Uncertainty principles compared for a quadratic potential with a 1/r⁶ core in two dimensions

(a) A particle in two dimensions has H = −∇² + V with V = r²/2 + 1/(2r⁶) (ħ²/2m = 1). E₀ is its lowest energy with angular momentum ℓ = 1. Find which inequalities for the kinetic energy T bound E₀, and how well.
(b) As in (a), with V = r²/2 + 9/r⁶.

Bounds are rounded outwards (lower ones down, upper ones up). Gaps and percentages come from the rounded numbers as printed.

(a) Writing ψ = re^(iθ)f(r) makes f a radial function in 4 dimensions, with ∇²f = f″ + 3f′/r and weight r³.

The radial field r^q has divergence (q + 3)r^(q − 1), so Cauchy–Schwarz gives 4T⟨r^(2q)⟩ ≥ (q + 3)²⟨r^(q − 1)⟩². The power means ⟨r^k⟩^(1/k) grow with k.

Hardy, q = −1. T ≥ ⟨1/r²⟩, so H ≥ U = r²/2 + 1/r² + 1/(2r⁶), and
  r⁶(U − 68/45) = r⁸/2 − 68r⁶/45 + r⁴ + 1/2 = (r² − 5/3)²(r⁴/2 + 7r²/45 + 7/54) + 34/243 ≥ 0
gives E₀ ≥ 68/45 > 1.511.

Coulomb, q = 0. With s = 1/⟨1/r⟩, T ≥ 9/(4s²), while ⟨r²⟩ ≥ s² and ⟨1/r⁶⟩ ≥ 1/s⁶. So ⟨H⟩ ≥ F = s²/2 + 9/(4s²) + 1/(2s⁶), and
  s⁶(F − 13/6) = s⁸/2 − 13s⁶/6 + 9s⁴/4 + 1/2 = (s² − 9/4)²(s⁴/2 + s²/12 + 3/32) + 13/512 ≥ 0
gives E₀ ≥ 13/6 > 2.166.

Heisenberg, q = 1. With s = √⟨r²⟩, T ≥ 4/s², while ⟨r²⟩ = s² and ⟨1/r⁶⟩ ≥ 1/s⁶. So ⟨H⟩ ≥ F = s²/2 + 4/s² + 1/(2s⁶), and
  s⁶(F − 17/6) = s⁸/2 − 17s⁶/6 + 4s⁴ + 1/2 = (1/2)(s⁴ − 17s²/6 − 1/6)² + (11/72)(s² − 17/11)² + 4/33 ≥ 0
gives E₀ ≥ 17/6 > 2.833.

Upper bound. The mean energy of any trial state is at least E₀. Take f = φ = r^(7/2) e^(−3r), so that f′/φ = 7/(2r) − 3. Averaging over the normalized φ², ⟨rⁿ⁺¹⟩/⟨rⁿ⟩ = (n + 11)/6, so ⟨1/r⁶⟩ = 54/175, ⟨1/r²⟩ = 2/5, ⟨1/r⟩ = 3/5 and ⟨r²⟩ = 11/3. Then
  kinetic = ⟨9 − 21/r + 49/(4r²)⟩ = 9 − 63/5 + 49/10 = 13/10
  potential = ⟨r²/2 + 1/(2r⁶)⟩ = 11/6 + 27/175 = 2087/1050
and E₀ ≤ 13/10 + 2087/1050 = 1726/525 < 3.288.

So 2.833 ≤ E₀ ≤ 3.288, a gap of 19% of the height above the bottom of the well (2.39). Numerically (uncertified) E₀ ≈ 3.2642. On the same scale the lower bounds 1.511, 2.166 and 2.833 miss it by 73%, 46% and 18%, and the upper by 1.0%.

(b) Hardy, q = −1. T ≥ ⟨1/r²⟩, so H ≥ U = r²/2 + 1/r² + 9/r⁶, and
  r⁶(U − 54/25) = r⁸/2 − 54r⁶/25 + r⁴ + 9 = (1/2)(r⁴ − 54r²/25 − 11/5)² + (542/625)(r² − 1485/542)² + 19/271 ≥ 0
gives E₀ ≥ 54/25 = 2.16.

Coulomb, q = 0. With s = 1/⟨1/r⟩, T ≥ 9/(4s²), while ⟨r²⟩ ≥ s² and ⟨1/r⁶⟩ ≥ 1/s⁶. So ⟨H⟩ ≥ F = s²/2 + 9/(4s²) + 9/s⁶, and
  s⁶(F − 41/16) = s⁸/2 − 41s⁶/16 + 9s⁴/4 + 9 = (s² − 25/8)²(s⁴/2 + 9s²/16 + 113/128) + 25s²/1024 + 3103/8192 ≥ 0
gives E₀ ≥ 41/16 > 2.562.

Heisenberg, q = 1. With s = √⟨r²⟩, T ≥ 4/s², while ⟨r²⟩ = s² and ⟨1/r⁶⟩ ≥ 1/s⁶. So ⟨H⟩ ≥ F = s²/2 + 4/s² + 9/s⁶, and
  s⁶(F − 65/21) = s⁸/2 − 65s⁶/21 + 4s⁴ + 9 = (s² − 7/2)²(s⁴/2 + 17s²/42 + 17/24) + 31/96 ≥ 0
gives E₀ ≥ 65/21 > 3.095.

Upper bound. Take f = φ = r^(13/2) e^(−4r), so that f′/φ = 13/(2r) − 4. Averaging over the normalized φ², ⟨rⁿ⁺¹⟩/⟨rⁿ⟩ = (n + 17)/8, so ⟨1/r⁶⟩ = 2048/45045, ⟨1/r²⟩ = 4/15, ⟨1/r⟩ = 1/2 and ⟨r²⟩ = 153/32. Then
  kinetic = ⟨16 − 52/r + 169/(4r²)⟩ = 16 − 26 + 169/15 = 19/15
  potential = ⟨r²/2 + 9/r⁶⟩ = 153/64 + 2048/5005 = 896837/320320
and E₀ ≤ 19/15 + 896837/320320 < 4.067.

So 3.095 ≤ E₀ ≤ 4.067, a gap of 43% of the height above the bottom of the well (2.25). Numerically (uncertified) E₀ ≈ 4.0528. On the same scale the lower bounds 2.160, 2.562 and 3.095 miss it by 84%, 66% and 43%, and the upper by 0.63%.